Moment hierarchy for the transverse-field Ising ferromagnet on the octahedral lattice, h = 8

Spins 1/2 with Pauli matrices X, Y, Z sit on the infinite octahedral lattice (corner-sharing octahedra, as the anions of a cubic perovskite). Its 3D cell has three sites (A1 to A3), and A2(−1,0,0) is A2 shifted by (−1,0,0) cells. Each cell's twelve bonds are equivalent, with J = −1: A1–A2, A1–A2(−1,0,0), A1–A2(0,0,1), A1–A2(−1,0,1), A1–A3, A1–A3(−1,0,0), A1–A3(0,1,0), A1–A3(−1,1,0), A2–A3, A2–A3(0,1,0), A2–A3(0,0,−1), A2–A3(0,1,−1).
H = Σ J ZᵢZⱼ − h Σ Xᵢ counts each bond once, with h = 8. Bound the ground-state energy per site, e.

Bounds and proved ranges are rounded outwards (lower ends down, upper ends up). Gaps and percentages come from the printed numbers.

Let z be the mean of ⟨ZZ⟩ over the bonds and x that of ⟨X⟩ over the sites. Then e = −4z − 8x. Squares give a first bound. Products are symmetrized, so that anticommuting strings cancel, and a string outside H is bounded by ±1.
Call A1 site 0 and A2, A3, A2(−1,0,0), A2(0,0,1), A3(−1,0,0), A3(0,1,0), A2(−1,0,1), A3(−1,1,0) sites 1 to 8, with T₁ = Z₀Z₁+Z₀Z₂+Z₀Z₃+Z₀Z₄+Z₀Z₅+Z₀Z₆+Z₀Z₇+Z₀Z₈ and T₂ = X₀. For V = −1.11 + 0.07 T₁ + T₂,
  0 ≤ V² = 1.2321 − 0.1554 T₁ − 2.22 T₂ + 0.0049 T₁² + 0.14 T₁T₂ + T₂².
On average T₁ = 8z, T₂ = x, T₁² ≤ 48 + 16z, T₁T₂ = 0 and T₂² = 1, so −1.1648 z − 2.22 x ≥ −2.4673.
Multiplying by 3.434 gives e ≥ −8.47271 + R, with the remainder R = −0.00008 z − 0.37652 x (rounded away from zero). Since z ≤ 1 and x ≤ 1, R ≥ −0.3766. So e ≥ −8.8494.

Any state bounds e from above. These repeat a unit along the given cell vectors, perhaps with commuting or disjoint gates on top, so that interval arithmetic can evaluate them on the infinite lattice.
optimized unit | repeated by | e ≤
three unentangled spins | (1,0,0) (0,1,0) (0,0,1) | −8 + 10⁻⁶
three spins with 12 commuting gates exp(−iθSᶻSᶻ), one a bond, in local axes | (1,0,0) (0,1,0) (0,0,1) | −8.1392
one 12-site cluster | (1,1,0) (1,0,−2) (1,−1,0) | −8.0780
one 12-site cluster joined by three 4-site gates | (1,1,0) (1,0,−2) (1,−1,0) | −8.1161

The matrix ⟨P†Q⟩ over any list of operators is positive semidefinite in every state. A ground state averaged over symmetries keeps its energy, so entries can be equated under translations and 48 point operations, and many vanish or coincide by spin symmetries and time reversal. Optimizing over the remaining entries, or moments, is a semidefinite program, whose dual certificate is verified in interval arithmetic. The list is centred on A1, with 1 included, and reach is the sum of an operator's sites' distances from the centre, in bonds. For example, with A1, A2, A3, A2(−1,0,0) as sites 0 to 3, the matrix's real part includes
P \ Q | Z₀ | Z₁ | Z₂ | Z₃ | iY₀
Z₀ | 1 | z | z | z | x
Z₁ | z | 1 | z | ⟨Z₁Z₃⟩ | 0
Z₂ | z | z | 1 | ⟨Z₂Z₃⟩ | 0
Z₃ | z | ⟨Z₁Z₃⟩ | ⟨Z₂Z₃⟩ | 1 | 0
iY₀ | x | 0 | 0 | 0 | 1

rung | operators added (how many) | moments | e ≥ | relative gap to −8.1392 | uncertified z, x | seconds
1 | X, Y, Z to reach 1 (27); H's own bond strings to reach 1 (8) | 21 | −8.2479 | 1.3% | 0.19, 0.93 | <0.1
2 | X, Y, Z to reach 3 (321); H's own bond strings to reach 4 (96) | 355 | −8.1550 | 0.19% | 0.10, 0.97 | 1
3 | other Pauli strings on bonds to reach 2 (128) | 834 | −8.1516 | 0.15% | 0.09, 0.97 | 3
4 | other Pauli strings on bonds to reach 3 (448) | 1789 | −8.1510 | 0.14% | 0.09, 0.97 | 11

Starting from rung 3's −8.1516, each group of operators is either dropped or extended by one shell, and the extensions' gains were used to choose rung 4:
operators | e ≥ if dropped | next reach (how many) | moments | e ≥ if extended
X, Y, Z | −8.2233 | not run | – | –
H's own bond strings | −8.1516 | 5 (216) | 1106 | −8.1516
other Pauli strings on bonds | −8.1550 | 3 (448) | 1789 | −8.1510
Dropping X, Y, Z costs most, 0.0717 or 578% of that rung's gap. Of the extensions that were run, that of other Pauli strings on bonds gains most, 0.0006 or 4.8% of that rung's gap.

Rung 4 raises the −8.8494 worked out above to −8.1510, with a separate certificate that isn't printed. So −8.1510 ≤ e ≤ −8.1392, which is 0.1392 to 0.1510 below the unentangled state's −8. Quantum Monte Carlo on 1536 sites at temperature 1/10 gives an uncertified −8.1493 ± 0.0031. Minimizing and maximizing a mean under rung 3 and e ≤ −8.1392 bounds it too.
symmetry-averaged mean | rung 4, uncertified | best trial state | proved range
z | 0.089 | 0.073 | 0.059 to 0.136
x | 0.974 | 0.981 | 0.949 to 0.988
ZZ on A1–A1(1,0,0) (2 steps) | 0.040 | not run | −0.006 to 0.098
ZZ on A1–A1(0,1,0) (2 steps) | 0.029 | not run | −0.007 to 0.082
ZZ on A1–A1(0,1,1) (3 steps) | 0.014 | not run | −0.023 to 0.068
ZZ on A1–A2(1,0,0) (3 steps) | 0.015 | not run | −0.013 to 0.066
ZZ on A1–A1(2,0,0) (4 steps) | 0.017 | not run | not run

At other values of h, rung 3 and a state with commuting gates, its repeating unit and angles chosen afresh for each row, give these bounds, beside the rung's uncertified means:
h | e ≥ | e ≤ | relative gap | z | x | ZZ on A1–A1(1,0,0)
2 | −4.2514 | −4.2505 | 0.021% | 0.94 | 0.25 | 0.94
4 | −5.0173 | −5.0093 | 0.16% | 0.74 | 0.52 | 0.73
6 | −6.3261 | −6.3008 | 0.40% | 0.39 | 0.80 | 0.36
10 | −10.1143 | −10.1094 | 0.048% | 0.06 | 0.99 | 0.02
12 | −12.0926 | −12.0900 | 0.022% | 0.05 | 0.99 | 0.01
16 | −16.0674 | −16.0663 | 0.0068% | 0.04 | 1.00 | 0.01